The best order of 7 unequal ions in a linear harmonic trap

7 classical particles move on the x axis: 3 of kind A (charge q = 1, trap energy 0.5x²), 3 of kind B (charge q = 3, trap energy 1.5x²) and 1 of kind C (charge q = 9, trap energy 4.5x²). A pair at distance r adds qq′/r. Find the order in the ground state, and enclose its energy E₀.

Bounds, including the cost of other orders, are rounded outwards (lower ones down, upper ones up), and the closest rival's energy down and its slack up. Percentages come from the printed bounds.

Clusters first. Write each trap energy as kx²/2. The k total 21, so Lagrange's identity bounds the trap energy below by Σ_pairs kk′r²/42, and each pair can be minimized alone.
pair | number | energy | best r | minimum
AA | 3 | (1/42)r² + 1/r | 2.759 | 0.5437
AB | 9 | (1/14)r² + 3/r | 2.759 | 1.6311
AC | 3 | (3/14)r² + 9/r | 2.759 | 4.8932
BB | 3 | (3/14)r² + 9/r | 2.759 | 4.8932
BC | 3 | (9/14)r² + 27/r | 2.759 | 14.6796
So E₀ ≥ 89.70. The sum of a triple's three such pair energies has the minimum (certified as below) AAA 1.820 (×1), ABA 4.080 (×9), ACA 10.656 (×3), ABB 8.834 (×9), ACB 22.099 (×9), BBB 16.378 (×1), BCB 36.717 (×3). Each pair lies in 5 triples, and dividing the total by 5 gives E₀ ≥ 95.08. The 35 clusters of 4, divided by 10, give 100.51. The 21 clusters of 5, divided by 10, give 104.83.

In a fixed order each pair energy is convex in x′ − x, so it lies above its tangent at trial positions, a constant force qq′/r². The particles then decouple. With G the net force on one from the others, minimizing kx²/2 − Gx gives E ≥ E_trial − Σ (kx − G)²/(2k) for that whole order. Take AABCBBA at −3.74, −2.99, −2.03, −0.3, 1.36, 2.57, 3.68. For each later particle, a row gives the distance, the pair energy and the force on that particle.
A₁ | 0.75, 1.3333, 1.778 | 1.71, 1.7544, 1.026 | 3.44, 2.6163, 0.761 | 5.1, 0.5882, 0.115 | 6.31, 0.4754, 0.075 | 7.42, 0.1348, 0.018
A₂ | 0.96, 3.125, 3.255 | 2.69, 3.3457, 1.244 | 4.35, 0.6897, 0.159 | 5.56, 0.5396, 0.097 | 6.67, 0.1499, 0.022
B₃ | 1.73, 15.6069, 9.021 | 3.39, 2.6549, 0.783 | 4.6, 1.9565, 0.425 | 5.71, 0.5254, 0.092
C₄ | 1.66, 16.2651, 9.798 | 2.87, 9.4077, 3.278 | 3.98, 2.2613, 0.568
B₅ | 1.21, 7.438, 6.147 | 2.32, 1.2931, 0.557
B₆ | 1.11, 2.7027, 2.435
particle | G | kx | slack
A₁ | −3.773 | −3.74 | 0.000545
A₂ | −2.999 | −2.99 | 4.05×10⁻⁵
B₃ | −6.04 | −6.09 | 0.000417
C₄ | −2.618 | −2.7 | 0.000374
B₅ | 4.151 | 4.08 | 0.000840
B₆ | 7.587 | 7.71 | 0.00252
A₇ | 3.692 | 3.68 | 7.20×10⁻⁵
The rows' pair energies sum to 6.9024 + 7.8499 + 20.7437 + 27.9341 + 8.7311 + 2.7027, and the trap adds 37.5032. The minimum for AABCBBA is therefore in [112.3622, 112.3671].

trial for AABCBBA | lower | upper | gap/E₀
equal spacing 1.2 from −3.8, matched to the equilibrium | 61 | 119 | 52%
equilibrium rounded to 0.1 | 112.00 | 112.41 | 0.36%
equilibrium rounded to 0.01 | 112.3622 | 112.3671 | 0.0044%
equilibrium rounded to 0.001 | 112.366321 | 112.366353 | 2.8×10⁻⁵%
Measured from the final upper bound, the cluster bounds leave 20%, 15%, 11% and 6.7%.

The closest rival, ABACBBA, taken at −3.65, −2.54, −1.63, −0.29, 1.37, 2.57, 3.68, has the unbalanced forces −0.042, 0.088, −0.053, 0.083, −0.083, −0.002, 0.02, so it can't go below its energy less its slack, 112.567 − 0.006 = 112.561. Certifying all 70 orders (up to reflection) at their equilibria, in interval arithmetic, took 0.07 s. The table has the lowest 14 and the highest two.
rank | order | spacings | E, at least
1 | AABCBBA | 0.75, 0.96, 1.73, 1.66, 1.20, 1.11 | 112.366348
2 | ABACBBA | 1.12, 0.91, 1.34, 1.66, 1.20, 1.11 | 112.566
3 | AABBCBA | 0.74, 0.93, 1.14, 1.63, 1.81, 1.15 | 112.689
4 | AAABCBB | 0.72, 0.62, 0.87, 1.67, 1.70, 1.29 | 112.934
5 | AABACBB | 0.74, 0.94, 0.86, 1.30, 1.70, 1.29 | 112.958
6 | AABCBAB | 0.75, 0.96, 1.73, 1.64, 0.85, 0.91 | 113.008
7 | ABBACBA | 1.10, 1.17, 0.81, 1.26, 1.81, 1.15 | 113.034
8 | ABABCBA | 1.09, 0.84, 0.81, 1.62, 1.81, 1.15 | 113.061
9 | AABCABB | 0.75, 0.96, 1.73, 1.28, 0.84, 1.26 | 113.064
10 | AABBCAB | 0.74, 0.93, 1.14, 1.63, 1.40, 0.98 | 113.164
11 | ABACBAB | 1.12, 0.91, 1.34, 1.64, 0.85, 0.91 | 113.210
12 | ABBCAAB | 1.11, 1.20, 1.65, 1.31, 0.59, 0.91 | 113.249
13 | ABACABB | 1.12, 0.90, 1.34, 1.28, 0.84, 1.26 | 113.266
14 | ABAACBB | 1.10, 0.84, 0.56, 1.26, 1.69, 1.29 | 113.37
69 | BBBAAAC | 1.22, 1.05, 0.70, 0.47, 0.49, 1.20 | 118.82
70 | BBAAABC | 1.20, 0.72, 0.46, 0.46, 0.71, 1.59 | 119.09
The first equilibrium's energy is at most 112.366349. So 112.366348 ≤ E₀ ≤ 112.366349, and the ground state is AABCBBA. Any inequivalent order costs at least 0.19 more, about 0.17% of E₀.